Sharing out the kinetic energy in LiHe₂H₃⁹⁺ as a hexagon

Nuclei 1–6, of charges 2, 1, 3, 1, 2, 1, are fixed in order around a regular hexagon of side 0.6 about the origin of the xy plane, with 1 on the x axis. An electron in ℝ³, at distances r₁, …, r₆ from them, has H = −½Δ − 2/r₁ − 1/r₂ − 3/r₃ − 1/r₄ − 2/r₅ − 1/r₆ in atomic units. How well do fragments of fewer than 6 nuclei bound its ground energy E from below?

Bounds are rounded outwards (lower ones down, upper ones up). Gaps, and the percentages of them closed, come from the printed bounds.

The point group C₂v makes the sites within {1,5} and {2,4} equivalent. The distances are
site | to 1 | to 2 | to 3 | to 4 | to 5 | to 6
1 | 0 | 0.6 | 1.04 | 1.2 | 1.04 | 0.6
2 | 0.6 | 0 | 0.6 | 1.04 | 1.2 | 1.04
3 | 1.04 | 0.6 | 0 | 0.6 | 1.04 | 1.2
6 | 0.6 | 1.04 | 1.2 | 1.04 | 0.6 | 0

If H is an average of Hamiltonians with charges on fewer sites, E is at least the average of their ground energies, since H's ground state is a trial state for each of these fragments. If each fragment's weight is shared among its images under C₂v, it's enough to match the total charges 4 on {1,5}, 2 on {2,4}, 3 on {3} and 1 on {6}. Single atoms do best with charge 10 each and the weights 2/5, 1/5, 3/10 and 1/10, which gives E ≥ −50. For more sites, a search with linear programs picks weights, and charges in steps of 0.5. Beyond pairs it skips some sets of sites, favouring the most spread out. Pairs are certified in spheroidal coordinates, larger fragments by Birman–Schwinger.

With nearest-neighbour pairs:
−½Δ − 7/r₁ − 3/r₂ (sites 0.6 apart) ≥ −29.59, weight 5/21
−½Δ − 7/r₁ − 3/r₆ (sites 0.6 apart) ≥ −29.59, weight 1/3
−½Δ − 3/r₂ − 7/r₃ (sites 0.6 apart) ≥ −29.59, weight 3/7
The charges add up: (5/21)(7) + (1/3)(7) = 4 on {1,5}; (5/21)(3) + (3/7)(3) = 2 on {2,4}; (3/7)(7) = 3 on {3}; (1/3)(3) = 1 on {6}. So E ≥ −(5/21)(29.59) − (1/3)(29.59) − (3/7)(29.59) ≥ −29.59.

With all pairs:
−½Δ − 5/r₁ − 5/r₃ (sites 1.04 apart) ≥ −17.85, weight 2/5
−½Δ − 5/r₁ − 5/r₄ (sites 1.2 apart) ≥ −16.97, weight 2/5
−½Δ − 5/r₃ − 5/r₆ (sites 1.2 apart) ≥ −16.97, weight 1/5
The charges add up: (2/5)(5) + (2/5)(5) = 4 on {1,5}; (2/5)(5) = 2 on {2,4}; (2/5)(5) + (1/5)(5) = 3 on {3}; (1/5)(5) = 1 on {6}. So E ≥ −(2/5)(17.85) − (2/5)(16.97) − (1/5)(16.97) ≥ −17.33.

With triples:
−½Δ − 3.5/r₁ − 3/r₃ − 2.5/r₄ (sites 1.04, 1.2, 0.6 apart) ≥ −12.73, weight 72/209
−½Δ − 3/r₁ − 3.5/r₃ − 3/r₅ (sites 1.04, 1.04, 1.04 apart) ≥ −12.67, weight 2/209
−½Δ − 3.5/r₁ − 4/r₃ − 3.5/r₅ ≥ −15.47, weight 71/209
−½Δ − 2.5/r₁ − 4/r₃ − 3/r₆ (sites 1.04, 0.6, 1.2 apart) ≥ −13.55, weight 30/209
−½Δ − 3.5/r₂ − 3.5/r₄ − 3.5/r₆ (sites 1.04, 1.04, 1.04 apart) ≥ −14.31, weight 34/209
The charges add up: (72/209)(3.5) + (2/209)(6) + (71/209)(7) + (30/209)(2.5) = 4 on {1,5}; (72/209)(2.5) + (34/209)(7) = 2 on {2,4}; (72/209)(3) + (2/209)(3.5) + (71/209)(4) + (30/209)(4) = 3 on {3}; (30/209)(3) + (34/209)(3.5) = 1 on {6}. So E ≥ −(72/209)(12.73) − (2/209)(12.67) − (71/209)(15.47) − (30/209)(13.55) − (34/209)(14.31) ≥ −14.04.

With quadruples:
−½Δ − 2.5/r₁ − 1.5/r₂ − 3/r₃ − 3/r₅ (sites 0.6, 1.04, 1.04, 0.6, 1.2, 1.04 apart) ≥ −13.34, weight 2/5
−½Δ − 3/r₁ − 1/r₂ − 3.5/r₃ − 3.5/r₅ ≥ −15.09, weight 1/5
−½Δ − 2.5/r₁ − 3.5/r₃ − 2.5/r₅ − 1/r₆ (sites 1.04, 1.04, 0.6, 1.04, 1.2, 0.6 apart) ≥ −12.51, weight 1/10
−½Δ − 2/r₂ − 2.5/r₃ − 2/r₄ − 3/r₆ (sites 0.6, 1.04, 1.04, 0.6, 1.2, 1.04 apart) ≥ −12.68, weight 3/10
The charges add up: (2/5)(5.5) + (1/5)(6.5) + (1/10)(5) = 4 on {1,5}; (2/5)(1.5) + (1/5)(1) + (3/10)(4) = 2 on {2,4}; (2/5)(3) + (1/5)(3.5) + (1/10)(3.5) + (3/10)(2.5) = 3 on {3}; (1/10)(1) + (3/10)(3) = 1 on {6}. So E ≥ −(2/5)(13.34) − (1/5)(15.09) − (1/10)(12.51) − (3/10)(12.68) ≥ −13.41.

All 6 nuclei together, with 12 Sturmian shells each, give −13.156 ≤ E ≤ −13.127 in 2.0 s. Gaps are measured from −13.127.
fragments | site sets tried | lower | gap/(−E) | previous gap closed | added time
atoms | 4 | −50 | 281% | – | –
nearest-neighbour pairs | 3 | −29.59 | 125% | 55% | 0.5 s
all pairs | 9 | −17.33 | 32% | 74% | 0.3 s
triples | 9 | −14.04 | 7.0% | 78% | 15 s
quadruples | 6 | −13.41 | 2.2% | 69% | 26 s

By weight, the chosen pairs are 1.14 apart, against 0.896 over all 15 pairs. Searching again without one pair and its equivalents takes −17.33 to −19.60 for {1,3}, −17.68 for {1,4} and −17.68 for {3,6}. The pair bound lets each fragment choose its own state, with these uncertified moments:
state | ⟨−½Δ⟩ | ⟨1/r⟩ at 1,5 | ⟨1/r⟩ at 2,4 | ⟨1/r⟩ at 3 | ⟨1/r⟩ at 6
{1,3}, charges 5, 5 | 11.1 | 2.90 | – | 2.90 | –
{1,4}, charges 5, 5 | 11.5 | 2.84 | 2.84 | – | –
{3,6}, charges 5, 5 | 11.5 | – | – | 2.84 | 2.84
all 6 | 4.3 | 1.32 | 1.69 | 2.52 | 1.18
On average they pay 11.3 of kinetic energy for 28.6 of attraction, where the real state pays 4.3 for 17.4.